Free energy of a mixed-spin Heisenberg cluster of six sites

Quantum spins a, c, d, e, f of size 3/2 and b of size 1 have H = ΣJ S·S′ = a·b + b·c + b·d + b·e + 2 (a·e + a·f + c·d + d·e). With ħ and Boltzmann's constant 1, bound F = −T ln Z at T = 8.

Bounds are rounded outwards (lower ones down, upper ones up), and the gaps between them come from the printed numbers.

There are 4⁵ × 3 = 3072 states. With X = S(S + 1) = 15/4 and 2, the means mₙ of Hⁿ over them are m₁ = 0, m₂ = ΣJ²XX′/3 = (4×2×(15/4) + 4×4×(15/4)²)/3 = 85 and, with three triangles, abe, bcd and bde, m₃ = (2/3)ΣΠ(JX) − ΣJ³XX′/6 = (2/3)(3×225/4) − 480/6 = 65/2. Exact integer traces give the next ones as 19445, 96495/4, 52326665/8, 118762385/8.

Adding angular momenta, b·(a + c + d + e) ≥ −7, 2 a·(e + f) ≥ −12 and 2 d·(c + e) ≥ −12, so H ≥ −31. Parallel spins give the ceiling 24.

Z/3072 is the mean over the spectrum of φ(x) = exp(−(1/8)x), whose derivatives alternate in sign. A Gauss, Radau or Lobatto rule replaces the spectrum by a few weighted nodes with the same first K moments. It fixes none, one or both of those two ends as nodes, and the others are the roots of an orthogonal polynomial. By Hermite's remainder it overestimates Z if it has a node at −31, and otherwise underestimates it.
K = 2: Radau gives (85/1046) φ(−31) + (961/1046) φ(85/31) ≈ 3.9154 + 0.6521, so F ≥ −76.393.
   Radau gives (576/661) φ(−85/24) + (85/661) φ(24) ≈ 1.357 + 0.006, so F ≤ −66.718.
K = 3: Lobatto gives 0.037605 φ(−31) + 0.87895 φ(−0.95220) + 0.083446 φ(24) ≈ 1.8119 + 0.9900 + 0.0042, so F ≥ −72.496.
   Gauss, from the roots of 34x² − 13x − 2890, gives 0.510366 φ(−9.03035) + 0.48963 φ(9.4127) ≈ 1.57801 + 0.15097, so F ≤ −68.620.
K = 4: Radau, from the roots of 60374x² − 325832x − 4301675, gives 0.01301 φ(−31) + 0.6210 φ(−6.163) + 0.3660 φ(11.56) ≈ 0.627 + 1.342 + 0.086, so F ≥ −70.003.
   Radau, from the roots of 32764x² + 221858x − 1954825, gives 0.341210 φ(−11.8194) + 0.62147 φ(5.0480) + 0.03732 φ(24) ≈ 1.49506 + 0.33066 + 0.00186, so F ≤ −69.064.
K = 5: Lobatto, from the roots of x² + 2.2009x − 64.016, gives 0.006232 φ(−31) + 0.44674 φ(−9.1768) + 0.5190 φ(6.976) + 0.02801 φ(24) ≈ 0.3003 + 1.4068 + 0.2170 + 0.0014, so F ≥ −69.483.
   Gauss, from the roots of x³ − 1.1408x² − 228.33x + 64.468, gives 0.197299 φ(−14.6953) + 0.62768 φ(0.28205) + 0.17502 φ(15.554) ≈ 1.2385 + 0.6059 + 0.0250, so F ≤ −69.245.
K = 6: Radau, from the roots of x³ − 7.498x² − 194.0x + 517.4, gives 0.00286927 φ(−31) + 0.2893 φ(−12.09) + 0.58346 φ(2.505) + 0.12438 φ(17.08) ≈ 0.1382 + 1.3112 + 0.4266 + 0.0147, so F ≥ −69.337.
   Radau, from the roots of x³ + 9.427598x² − 156.7657x − 566.0829, gives 0.120624 φ(−16.7645) + 0.54484 φ(−3.2036) + 0.316597 φ(10.5404) + 0.01794 φ(24) ≈ 0.98067 + 0.81317 + 0.08478 + 0.00089, so F ≤ −69.288.

Twenty traces took 6 s. Gaps are relative to −T ln 3072 − F, which is 5.06 at the last row's midpoint.
K | F ≥ | F ≤ | gap
6 | −69.337 | −69.288 | 0.97%
7 | −69.3079 | −69.2990 | 0.18%
8 | −69.3027 | −69.3011 | 0.032%
9 | −69.30173 | −69.30150 | 0.0045%
10 | −69.301595 | −69.301562 | 0.00065%
11 | −69.3015743 | −69.3015703 | 7.9×10⁻⁵%
For the lower bound at K = 6, the bond-by-bond floor −40 gives −69.368, and the floor −24.52 from a certified diagonalization gives −69.319.

The susceptibility has χT = tr M²e^(−H/T)/Z, with M = ΣSᶻ. The same rules bound that trace, on the spectrum weighted by M², and it is divided by the opposite bound on Z. The mean of M² over all states is ΣX/3 = 83/12, that of M²H is (2/9)ΣJXX′ = 95/3, and higher powers of H give 2210/3, 200755/24, 202440, 151219105/48. With K = 12:
T | F ≥ | F ≤ | χT ≥ | χT ≤
32 | −258.283 | −258.282 | 5.998 | 5.999
16 | −131.095 | −131.094 | 5.219 | 5.220
8 | −69.302 | −69.301 | 4.021 | 4.022
4 | −41.285 | −41.284 | 2.662 | 2.664
2 | −30.52 | −30.34 | 1.61 | 2.05